Five spin-polarized electrons in a three-dimensional parabolic dot

N = 5 spin-polarized electrons have H = Σ½(pᵢ² + rᵢ²) + ΣV(rᵢⱼ) on ℝ³, in oscillator units, with V = 1/r for each of ten pair distances r. This is Hooke's atom with ω = 1 in atomic units. E is the ground-state energy.

Bounds are rounded outwards (lower ones down, upper ones up), and the constants in the tangent and Onsager bounds in the safe direction; a tiny safety margin can shift even round values. Gaps come from the printed numbers.

Filling shells gives 1 × 1.5 + 3 × 2.5 + 1 × 3.5 = 12.5 for V = 0, of which 11 is internal. Keeping fractions x of the internal kinetic energy and y of the trap leaves 11√(xy).

Tangent: convexity in r² gives 1/r ≥ 3/(2 × 2.55) − r²/(2 × 2.55³). Over 10 pairs that uses 5 × 1/2.55³ ≤ 0.30155 of the trap, so E ≥ 1.5 + 11√0.69845 + 15/2.55, at least 16.57.

Pairs: give them 0.15 of the kinetic energy and 0.42 of the trap, as 0.3p²/5 + 0.42r²/10 + 1/r each. Its levels are certified to be at least 0.7698 in odd states. So E ≥ 1.5 + 11√(0.85 × 0.58) + 10 × 0.7698 ≥ 16.92. Giving them everything, as Hall and Post do, yields 16.42.

Onsager: centre a countercharge 5 on the centre of mass, ρ = 0, filling a ball of radius 2.55. Its potential is at least 7.5(1 − ρ²/19.5075)/2.55, and its self-energy is 15/2.55. Spreading each electron in a ball of radius 2.55/∛5 costs at most 0.9∛5/2.55. As field energy is positive, ΣV + 0.30155 × ½Σρᵢ² ≥ 1 × (8.823 − 3.018) up to rounding, so E ≥ 1.5 + 11√0.69845 + 5.805, at least 16.49.

From above, average the C(6, 1) determinants of least quanta at internal frequency Ω. By relative quanta q, with 1/r in units of √(Ω/2π):
q | pairs | ⟨1/r⟩ | product
1 | 35/4 | 4/3 | 11.667
3 | 5/4 | 1 | 1.250
The sum is 12.917, so the energy is 1.5 + 5.5(Ω + 1/Ω) + 5.153√Ω, and Ω = 0.81 gives E ≤ 17.39.

Relative to the shift 17.39 − 12.5, the gaps are 17% for the tangent, 9.6% for pairs and 18% for Onsager, so 16.92 ≤ E ≤ 17.39.

For other N:
N | free | tangent point | tangent bound | radius | Onsager | Ω | upper
2 | 4 | 2.35 | 4.43 | 2.45 | 4.36 | 0.9 | 4.52
4 | 9 | 2.45 | 11.57 | 2.45 | 11.44 | 0.83 | 12.04
6 | 16 | 2.65 | 21.92 | 2.65 | 21.95 | 0.79 | 23.15
10 | 30 | 2.9 | 46.66 | 2.85 | 47.75 | 0.72 | 50.17